Cutting planes from counting electrons and coupling spins: two empty orbitals and two lone pairs of the molecule OOC=CF with its C3–C4 bond stretched to 2.65 Å

The molecule C₂H₃FO₂ (SMILES OOC=CF, with its heavy atoms numbered from the left), with its C3–C4 bond stretched from 1.32 to 2.65 Å. It lies in the xy plane. We keep 4 electrons in 4 localized RHF/6-31G orbitals, and freeze the other 36. Filled in the mean field: 1 = sp(C3), 2 = pz(C4). Empty: 3 = pz(C3), 4 = p(C4).

H = Σ h_pq E_pq + ½ Σ (pq|rs)(E_pq E_rs − δ_qr E_ps), where E_pq = a_p†a_q + b_p†b_q, and a and b annihilate up and down electrons. Our bounds are for this finite model, defined by these rounded integrals, with h_pq = h_qp, (pq|rs) = (qp|rs) = (rs|pq) and all others zero. All energies are in millihartree.
h11 = −1630, h22 = −1352, h33 = −1230, h44 = −1366, h14 = 35, h23 = 1
(11|11) = 611, (11|22) = 253, (11|33) = 499, (11|44) = 318, (22|22) = 557, (22|33) = 199, (22|44) = 511, (33|33) = 565, (33|44) = 242, (44|44) = 597
(12|12) = 5, (13|13) = 61, (14|14) = 49, (23|23) = 11, (24|24) = 30, (34|34) = 5
(11|14) = 86, (11|23) = 29, (22|14) = −65, (22|23) = −49, (33|14) = 82, (33|23) = 40, (44|14) = −70, (44|23) = −38
(12|13) = 10, (12|24) = −9, (12|34) = 3, (13|24) = −1, (13|34) = 17, (14|23) = 18, (24|34) = −4

How far can a lower bound on the energy E of the lowest singlet be raised by linear inequalities that can be derived by hand, with no new matrix conditions? The variational 2-RDM (two-electron reduced density matrix) lower bound, or bootstrap, is a semidefinite program. Its unknowns are the one- and two-body moments (expectation values), and it minimizes ⟨H⟩ under conditions that the true state meets. The moments that it finds, the minimizer, need not be those of any state. They can be taken real, and averaged over spin rotations and the changes of orbitals' signs that leave H unchanged. We start with the sum rules ⟨N⟩ = 4, ⟨E_pq N⟩ = 4⟨E_pq⟩ and ⟨S²⟩ = 0, and with ⟨O†O⟩ ≥ 0 for every O that removes two electrons (the P condition), adds two (Q) or moves one (G). At each step we try several further conditions, and keep the cheapest that gains at least half as much as the best.

For orbital 1, say, α1 = a1†a1, β1 = b1†b1, α1′ = 1 − α1, n1 = E11, m1 = 2 − n1, S1 is its spin, and z1, s1 and d1 project on zero, single and double occupation. A configuration lists the number of electrons in each orbital. The upper bound comes from a truncated configuration-interaction (CI) trial state, here CI in the configurations 2200, 1111, 2110, 1201, 2002, 0220, 0112 and 2020, at −3826.313. Its main configurations, with their weights rounded down, are 2200 55.6%, 1111 24.3%, 2110 17.3%, 1201 0.88%, 2002 0.87%, 0220 0.49%. We build several such states with the help of full CI, which is affordable here, and pick one with a small error. Full CI also guides the search, by showing how much is left to gain. Numbers are computed in floating point unless they are called proved. Proved bounds are rounded outwards. Unproved energies and gains can be off by 1 in their last digit, as we round them so that they add up. Working uses the printed numbers, an expectation value given without working uses the unrounded moments, and a 0 may be a small number rounded.

Step 1. P, Q and G give −3839.583, which leaves a gap of 13.270. We show a few of the moments, rounded, in units of 10⁻⁴. We mostly pick ones that differ a lot from the trial state's, or that a test below depends on.
moment | meaning | trial state | minimizer
m1 | holes in sp(C3) | 2664 | 2709
z1 | sp(C3) empty | 69 | 252
m1m2 | holes in sp(C3) times holes in pz(C4) | 2477 | 3257
m1n3 | holes in sp(C3) times electrons in pz(C3) | 2673 | 3180
S1·S2 | spin correlation of sp(C3) and pz(C4) | −908 | −641
S3·S4 | spin correlation of pz(C3) and p(C4) | −908 | −645
E41² | a pair from sp(C3) to p(C4) | −373 | −1998
Against the trial state, the minimizer changes the terms of H that move no electrons by −0.55. Among the others, it saves most on moving a pair from sp(C3) to p(C4) (−7.96), then an electron from pz(C4) to pz(C3) (−6.33), then a pair from sp(C3) to pz(C3) (−3.10).
With K = n3 + n4 electrons excited, ⟨K(K − 1)⟩/⟨K⟩ would be 1 for double excitations alone. It is 0.75 in the trial state and 1.01 in the minimizer, whose excitations come in larger bunches.

To find the numbered tests, we scan thousands of simple inequalities at the minimizer, and pick a few that it breaks, favouring short ones with a large estimated gain. For contrast, we sometimes add one that it meets.

(1) X = α3 + β3 − α1′ takes integer values, so X(X − 1) ≥ 0.
⟨½X(X − 1)⟩ = ⟨α1′ − α1′α3 − α1′β3 + α3β3⟩ = 1355 − 621 − 969 + 145 = −90, which is impossible. The trial state gives 60. Mixing in 90/150 ≈ 60% of the trial state would repair it, so alone it can close at most that much of the gap.

(2) An orbital that is empty or doubly occupied acts as a spin ½ (Anderson's pseudospin), which adding a pair flips. W = ¼[(n1 − 1)(n2 − 1) + (E12² + E21²)] is a product of the pseudospins of sp(C3) and pz(C4). It is ¼ or −¾ if neither is singly occupied, and otherwise 0. So W ≤ ¼(1 − s2).
⟨¼(1 − s2) − W⟩ = ⟨¼ m1 + ½ z2 − ¼ m1m2 − ½ E21²⟩ = ¼(2709) + ½(189) − ¼(3257) − ½(319) = −202, which is impossible. The trial state gives 70. So alone it can close at most 202/272 ≈ 74% of the gap.

(3) W = 3 S1·S4 − 5 S1·S3 vanishes unless sp(C3) has an unpaired electron. If only orbital 4 has one too, W ≥ −9/4, and if only 3 has, W ≥ −5/4. If both have, W is −½ in the quartet and −3 or 4 in the doublets. So W ≥ −3 s1.
⟨3 s1 + 3 S1·S4 − 5 S1·S3⟩ = 3(2205) + 3(−1534) − 5(522) = −597, which is impossible. The trial state gives 113. So alone it can close at most 597/710 ≈ 84% of the gap.

(4) The spin of pz(C4) can couple to p(C4) only while that holds one electron, and S2·S4 is −¾ in a singlet and ¼ in a triplet. So S2·S4 ≤ ¼ s4.
⟨¼ s4 − S2·S4⟩ = ¼(2211) − 521 ≈ 32, so it holds. The trial state gives 68.

A condition's cost is its number of Lagrange multipliers: one for an equation or inequality, and r(r + 1)/2 for each spin block with r rows, which makes 424 for P, Q and G. Its gain is the rise in the bound when we add it and solve again.
condition | cost | gain
(1) alone | 1 | 0.476
(2) alone | 1 | 2.718
(3) alone | 1 | 0.676
(1) for every choice of orbitals | 12 | 0.477
(2) for every choice of orbitals | 12 | 3.105
(4) for every choice of orbitals | 12 | 0.000
(3) for every choice of orbitals | 24 | 0.676
We keep (2) alone, and the gap falls to 10.552.

Step 2.
moment | meaning | trial state | minimizer
z2 | pz(C4) empty | 103 | 339
n3n4 | electrons in pz(C3) times electrons in p(C4) | 2477 | 3206
S1·S2 | spin correlation of sp(C3) and pz(C4) | −908 | −629
E32 | an electron from pz(C4) to pz(C3) | 4772 | 4667
E43² | a pair from pz(C3) to p(C4) | 74 | 210
⟨K(K − 1)⟩/⟨K⟩ is 0.98, against 0.75 in the trial state.

(5) W = ¼[(n3 − 1)(n4 − 1) + (E34² + E43²)] is a product of the pseudospins of pz(C3) and p(C4). It is ¼ or −¾ if neither is singly occupied, and otherwise 0. So W ≤ ¼(1 − s3).
⟨¼(1 − s3) − W⟩ = ⟨¼ n4 + ½ d3 − ¼ n3n4 − ½ E43²⟩ = ¼(2957) + ½(135) − ¼(3206) − ½(210) ≈ −100, which is impossible. The trial state gives 61. So alone it can close at most 100/161 ≈ 62% of the gap.

condition | cost | gain
(5) alone | 1 | 0.387
(3) alone | 1 | 0.811
(5) for every choice of orbitals | 12 | 0.387
(3) for every choice of orbitals | 24 | 0.811
We keep (3) alone, and the gap falls to 9.741.

Step 3.
moment | meaning | trial state | minimizer
z1 | sp(C3) empty | 69 | 166
z2 | pz(C4) empty | 103 | 310
m1n4 | holes in sp(C3) times electrons in p(C4) | 2606 | 3261
n3n4 | electrons in pz(C3) times electrons in p(C4) | 2477 | 3344
E32 | an electron from pz(C4) to pz(C3) | 4772 | 4588
⟨K(K − 1)⟩/⟨K⟩ is 0.97, against 0.75 in the trial state.

(6) Let F be the part of H on pz(C3) and p(C4), with the mean field of electrons outside (2 in orbital 1, 2 in orbital 2), which makes h33 = 94, h44 = 213 and h34 = 0.
Diagonalizing it for each number of electrons and spin that can occur there, and rounding down to eighths, shows that F is at least: (0, 0) 0, (1, ½) 94, (2, 0) 554, (2, 1) 544, (3, ½) 1445, (4, 0) 2734.
With X = n3 + n4 − 1 and T = S3 + S4, it follows that F ≥ L = 97.75 + 277 X + 179 X² − 5 T². This is a subsystem constraint.
As plain numbers, the minimizer has ⟨F⟩ = 208.94, ⟨X⟩ = −0.2383, ⟨X²⟩ = 0.9763 and ⟨T²⟩ = 0.3274, so ⟨F − L⟩ = 208.94 − 97.75 − 277(−0.2383) − 179(0.9763) + 5(0.3274) ≈ 4.08, so it holds. The trial state gives 7.14.

(7) X = n4 − m1, the electrons in sp(C3) and p(C4) less 2, takes integer values, so X² ≥ X.
⟨X⟩ = ⟨n4 − m1⟩ = 3020 − 2763 = 257
⟨X²⟩ = ⟨m1 + n4 + 2 z1 + 2 d4 − 2 m1n4⟩ = 2763 + 3020 + 2(166) + 2(227) − 2(3261) = 47
⟨½X(X − 1)⟩ = ½(47) − ½(257) = −105, which is impossible. The trial state gives 234. So alone it can close at most 105/339 ≈ 31% of the gap.

condition | cost | gain
(7) alone | 1 | 0.058
(5) alone | 1 | 0.298
(7) for every choice of orbitals | 6 | 0.061
(5) for every choice of orbitals | 12 | 0.298
We keep (5) alone, and the gap falls to 9.443.

One more scan finds no promising inequality that differs much from the earlier tests, so we stop.

Erdahl's T1 condition is ⟨O†O + OO†⟩ ≥ 0 for any sum O of products of three annihilators. The three-body terms cancel. T2 is like T1, but for products of a creator followed by two annihilators. T2′ extends T2 by letting each of its two squares add its own single annihilators, on any of the same orbitals, to O.
These three additions cost 3, and close 29% of the gap. Leaving out each addition in turn would lose 0.648, 0.722 and 0.298. For comparison, P, Q and G would leave 3.776 with all of T1 at a cost of 220, or 3.318 with all of T2′ at a cost of 2928. On top of all of T2′, our inequalities would add next to nothing.

For the conditions that we kept, the Lagrange multipliers write H as a constant plus terms with nonnegative expectation values (a sum-of-squares certificate, too long to print). Rounding them and the trial state, checking in exact arithmetic and rounding the result outwards proves −3835.756 ≤ E ≤ −3826.312.
Evaluating the certificate in the trial state shows where the remaining gap is, rounded so as to add up: 1.103 in P, 1.910 in Q, 4.624 in G, 1.136 in (2), 0.182 in (3) and 0.488 in (5). Full CI gives −3829.360, so 3.047 of the gap is the trial state's own error.